A lower bound from overlapping impurity models for a C₁₂H₁₂ hydrocarbon with one hexagon in the Hubbard model

The molecule is C₁₂H₁₂, with the SMILES C=CC(=C)C1=CC=CC(=C)C1=C. Its 12 carbons, numbered in that order, have one π orbital each, and the 12 bonds are 1–2–3–4, 5–6–7–8–9–10, 11–12, 3–5, 5–11 and 9–11. The Hamiltonian is H = −t Σ hᵢⱼ + U Σ nᵢ↑nᵢ↓, where hᵢⱼ = Σσ (c†ᵢσ cⱼσ + h.c.) hops along a bond. Here t = 1 and U = 2, so energies are in units of t.

We bound E₀, the lowest energy of this finite lattice model with 12 π electrons, by writing H as small impurity models plus free electrons.

Bounds are rounded outwards (lower ones down, upper ones up). Gaps and their percentages come from the printed numbers.

The Hückel levels are ±2.329, ±1.779, ±1.289, ±1.133, ±0.632 and ±0.262, so 12 free electrons close a shell below a gap of 0.524. The best determinant found, which breaks spin symmetry with |n↑ − n↓| up to 0.68, gives −9.061 and a Lanczos vector of spin 0 over 853,776 determinants gives E₀ ≤ −9.905. The difference, 0.844, serves as the correlation energy.

Let P be the spin-summed density matrix of free electrons at a temperature τ. For τ = 0.5, the best of seven tried for single atoms, the chemical potential is 0.00 and the occupations, each rounded from its full value, are 1.98, 1.94, 1.86, 1.81, 1.56, 1.26, 0.74, 0.44, 0.19, 0.14, 0.06 and 0.02. In P, atom i is tied to just one other orbital, its bath fᵢ ∝ Σ Pᵢⱼcⱼ over j ≠ i. Since 2n↑n↓ = (n − 1)² + (n − 1), we take from H, for each atom, the two-orbital piece (nᵢ − 1)² − vΣσ(c†ᵢσfᵢσ + h.c.), with fᵢ normalized. What remains has no interaction, and the lowest energies of all the parts add up to a lower bound, although the fᵢ overlap. A piece's lowest energy is 0.5 − √(0.25 + 4v²). Below, fᵢ is row i of 100P, rounded and without its smallest entries; v is tuned; and the slack is the piece's mean in the trial state less its bound.

atom | fᵢ ∝ | v | energy ≥ | slack
1 | 67c₂ − 12c₄ − 8c₅ | 0.38 | −0.4098 | 0.032
2 | 67c₁ + 47c₃ − 6c₆ − 5c₁₁ | 0.57 | −0.7449 | 0.045
3 | 59c₄ + 47c₂ + 43c₅ − 7c₁₂ − 6c₇ − 3c₉ | 0.63 | −0.8556 | 0.072
4 | 59c₃ − 12c₁ − 9c₆ − 7c₁₁ + 3c₈ | 0.27 | −0.2360 | 0.065
5 | 53c₆ + 45c₁₁ + 43c₃ − 14c₈ − 8c₁ − 5c₁₀ | 0.5 | −0.6181 | 0.092
6 | 57c₇ + 53c₅ − 13c₉ − 9c₄ − 7c₁₂ − 6c₂ | 0.43 | −0.4948 | 0.080
7 | 58c₈ + 57c₆ − 13c₁₁ − 9c₁₀ − 6c₃ | 0.52 | −0.6540 | 0.062
8 | 58c₇ + 50c₉ − 14c₅ − 6c₁₂ + 3c₄ | 0.39 | −0.4265 | 0.087
9 | 58c₁₀ + 50c₈ + 43c₁₁ − 13c₆ − 3c₃ | 0.68 | −0.9490 | 0.065
10 | 58c₉ − 11c₁₂ − 9c₇ − 5c₅ | 0.27 | −0.2360 | 0.082
11 | 60c₁₂ + 45c₅ + 43c₉ − 13c₇ − 7c₄ − 5c₂ | 0.71 | −1.0055 | 0.064
12 | 60c₁₁ − 11c₁₀ − 7c₃ − 7c₆ − 6c₈ | 0.3 | −0.2811 | 0.080

The 12 pieces add up to at least −6.9113. H's one-body matrix less theirs has eigenvalues e = ±1.062, ±0.554, ±0.231, ±0.155, ±0.019 and ±0.001, and the remainder is Σ e(n − 1) over those orbitals. With 12 electrons Σ e(n − 1) is at least −4.045, so E₀ ≥ −4.045 − 6.9113 = −10.9563. The 12 pieces' slacks add up to 0.826, which is 79% of the 1.0513 between this and the upper bound. The pieces take so much hopping that the gap at the Fermi level shrinks from 0.524 to almost nothing in the remainder.

With P unrounded, τ sets how far the baths reach. A piece can also be a bond with its baths (orthogonalized to it and each other), any one-body terms and tuned shares of U. Each bound is found and verified in about 0.2 s for atoms and 0.9 s for bonds, and gaps are shares of the correlation energy.

τ | neighbours' share of Σ Pᵢⱼ², i ≠ j | E₀ ≥ from 12 atoms | gap | E₀ ≥ from 12 bonds | gap
0.1 | 86% | −11.445 | 182% | −10.231 | 39%
0.2 | 90% | −11.141 | 146% | −10.275 | 44%
0.3 | 93% | −10.988 | 128% | −10.261 | 42%
0.5 | 96% | −10.940 | 123% | −10.212 | 36%
0.7 | 98% | −11.021 | 132% | −10.215 | 37%
1 | 99% | −11.180 | 151% | −10.238 | 39%
2 | 99.9% | −11.431 | 181% | −10.328 | 50%

Without baths, the bounds and gaps are −14.846 (585%) for atoms, −13.007 (368%) for bonds, −11.477 (186%) for triples and −10.469 (67%) for connected sets of four. At best, −10.212 ≤ E₀ ≤ −9.905. At other U, the best of those temperatures give:

U | best determinant | E₀ ≤ | τ | E₀ ≥ from atoms | gap | τ | E₀ ≥ from bonds | gap
0.5 | −13.345 | −13.413 | 0.1 | −13.588 | 257% | 0.1 | −13.447 | 50%
1 | −11.845 | −12.116 | 0.2 | −12.588 | 174% | 0.1 | −12.215 | 37%
4 | −5.538 | −6.819 | 1 | −8.445 | 127% | 1 | −7.268 | 35%
8 | −2.938 | −3.900 | 2 | −5.410 | 157% | 2 | −4.273 | 39%